Lehmann's bounds on two ¹A₁ levels of LiH₅⁶⁺ (regular octahedron, R = 1.5 bohr)

Two electrons move in the continuum around fixed nuclei: Li and H(1) are the poles of a regular octahedron with every edge R, and H(2), H(3), H(4) and H(5) go round its equator, where R = 1.5. In atomic units Ĥ = h₁ + h₂ + 1/r₁₂, with h = −∇²/2 − 3/r_Li − 1/r_H(1) − 1/r_H(2) − 1/r_H(3) − 1/r_H(4) − 1/r_H(5). Energies omit the nuclear repulsion, 8·1/1.5 + 4·3/1.5 + 2·1/2.1213 + 3/2.1213 ≈ 15.690. The point group is C4v, with Li at (0, 0, 0.80), H(1) at (0, 0, −1.33) and H(2) at (1.06, 0, −0.27) and the others placed by symmetry. In the sector ¹A₁ (totally symmetric), the levels are E₀ ≤ E₁ ≤ …, with each multiplet counted once. Enclose the lowest few together.

Energy bounds are rounded outwards (lower ones and ρ down, upper ones up), and certified gaps are rounded up. The height above E₀ and its percentage come from the printed bounds.

The states of h below −1.55 are counted by the eigenvalues above 1 of its Birman–Schwinger kernel. Expanding that in 1710 Sturmians, with a bound on the rest, shows that eigenvalue number 28 is at most 0.971, so there are only 27: 9×a₁ + 6×e + 3×b₁ + 3×b₂. Gaussian orbitals |i⟩ approximate those, and 4×a₁ + e + b₁ + b₂ more allow for correlation. Bounds on their residuals prove h ≥ Σ eᵢ|i⟩⟨i| − 1.55(1 − P), where P projects on all 35. These are the main ones used below, with their radius about the centre of charge, their mean inverse distance from each kind of centre (which shows where they sit) and their e:

orbital | √⟨r²⟩ | ⟨1/r_Li⟩ | ⟨1/r_H(1)⟩ | ⟨1/r_H(2)⟩ | e
1a₁ | 0.922 | 2.91 | 0.50 | 0.70 | −7.710
2a₁ | 1.14 | 0.97 | 0.93 | 0.88 | −5.265
3a₁ | 1.59 | 0.73 | 1.25 | 0.67 | −3.583
4a₁ | 1.8 | 0.86 | 0.46 | 0.55 | −3.369
5a₁ | 2.2 | 0.65 | 0.52 | 0.51 | −2.657
6a₁ | 2.2 | 0.61 | 0.66 | 0.53 | −2.164

Without repulsion a configuration has its bare energy, the sum of its e. A state with an electron outside P is only known to lie above −7.710 − 1.55 = −9.260, a ceiling on every bound from these orbitals. Bazley's projection restores part of the repulsion: by Cauchy–Schwarz, 1/r₁₂ is at least the operator that is (Q r₁₂ Q)⁻¹ on a set Q of configurations and 0 elsewhere, so that replacement lowers every level.

Alone in Q, a configuration is lifted by 1/⟨r₁₂⟩, which is less than its true ⟨1/r₁₂⟩, while the others stay at their bare energies. The lowest few are:

sector | configuration | bare | ⟨r₁₂⟩ | bare + 1/⟨r₁₂⟩ | ⟨1/r₁₂⟩
¹A₁ | (1a₁)² | −7.710 − 7.710 = −15.420 | 0.7582 | −14.10 | 1.81
¹A₁ | 1a₁ 2a₁ | −7.710 − 5.265 = −12.975 | 1.434 | −12.28 | 0.967
¹A₁ | 1a₁ 3a₁ | −7.710 − 3.583 = −11.293 | 1.937 | −10.78 | 0.703
¹A₁ | 1a₁ 4a₁ | −7.710 − 3.369 = −11.079 | 1.603 | −10.46 | 0.873
¹A₁ | (2a₁)² | −5.265 − 5.265 = −10.530 | 1.417 | −9.82 | 0.910
¹A₁ | 1a₁ 5a₁ | −7.710 − 2.657 = −10.367 | 2.226 | −9.92 | 0.608
¹A₁ | 1a₁ 6a₁ | −7.710 − 2.164 = −9.874 | 2.298 | −9.44 | 0.600

That projection supplies a ρ ≤ Eₙ. Take the lowest n Ritz functions ψ of K correlated Gaussians, with upper bounds λ and residuals r = (Ĥ − λ)ψ. If their matrix of (Ĥ − x)(Ĥ − ρ) has k negative eigenvalues, then at least k levels lie between x and ρ, so Eₙ₋ₖ > x. That is Lehmann's bound. Even with half its kinetic energy, h is certified to stay above −14. So with T the electrons' kinetic energy and any s > 0, Ĥ + c ≥ (T + s)/2 for c = 28 + s/2. Dividing the product by Ĥ + c gives a weighted bound, in which (ρ + c)μ takes the place of ‖r‖² when x is near λ, for a certified μ ≥ 2⟨r|(T + s)⁻¹|r⟩. For comparison, "one by one" estimates the gap from applying that to single functions from the top down, each taking as its ρ the better of the result for the level above and Bazley's bound on it.

¹A₁ has 13·14/2 (a₁⊗a₁) + 7·8/2 (e⊗e) + 4·5/2 (b₁⊗b₁) + 4·5/2 (b₂⊗b₂) = 139 configurations. With Q made from the lowest orbitals:

orbitals | size of Q | E₀ ≥ | E₁ ≥ | E₂ ≥
1 | 1 | −14.102 | −12.975 | −11.293
2 | 3 | −14.064 | −12.224 | −11.293
4 | 4 | −14.059 | −12.218 | −11.293
5 | 7 | −14.045 | −12.191 | −11.079
7 | 12 | −14.028 | −12.182 | −10.725
11 | 20 | −14.012 | −12.167 | −10.724
17 | 35 | −14.007 | −12.160 | −10.705
27 | 78 | −13.994 | −12.151 | −10.693
30 | 111 | −13.970 | −12.129 | −10.661
35 | 139 | −13.904 | −12.105 | −10.651

Take n = 2, ρ = −10.651, s = 5 and c = 30.5. In brackets is each Ritz value's gap to its weighted lower bound, with both rounded outwards:

K | λ₀ | λ₁ | seconds
4 | −13.589 (3.494) | −11.802 (3.919) | 0.7
8 | −13.721 (0.724) | −11.968 (1.778) | 1.5
16 | −13.762 (0.156) | −12.020 (0.594) | 3.6
32 | −13.771 (0.028) | −12.038 (0.122) | 11
64 | −13.7734 (0.0038) | −12.042 (0.014) | 38
128 | −13.77362 (0.00050) | −12.0425 (0.0019) | 150

At K = 128, the certified gaps compare with the estimates from the matrix's diagonal alone:

level | ‖r‖²/(ρ − λ) | unweighted gap | μ(ρ + c)/(ρ − λ) | weighted gap | one by one
E₀ | 1.04/3.12262 ≈ 0.33 | 0.35 | 7.66×10⁻⁵·19.849/3.12262 ≈ 0.00049 | 0.00050 | 0.00082
E₁ | 0.872/1.3915 ≈ 0.63 | 0.62 | 0.000125·19.849/1.3915 ≈ 0.0018 | 0.0019 | 0.0018

level | leading configurations (uncertified) | best enclosure | height above E₀
E₀ | (1a₁)² 94% | [−13.77412, −13.77362] | —
E₁ | 1a₁ 2a₁ 92% | [−12.0444, −12.0425] | [1.72922, 1.73162] (±0.069%)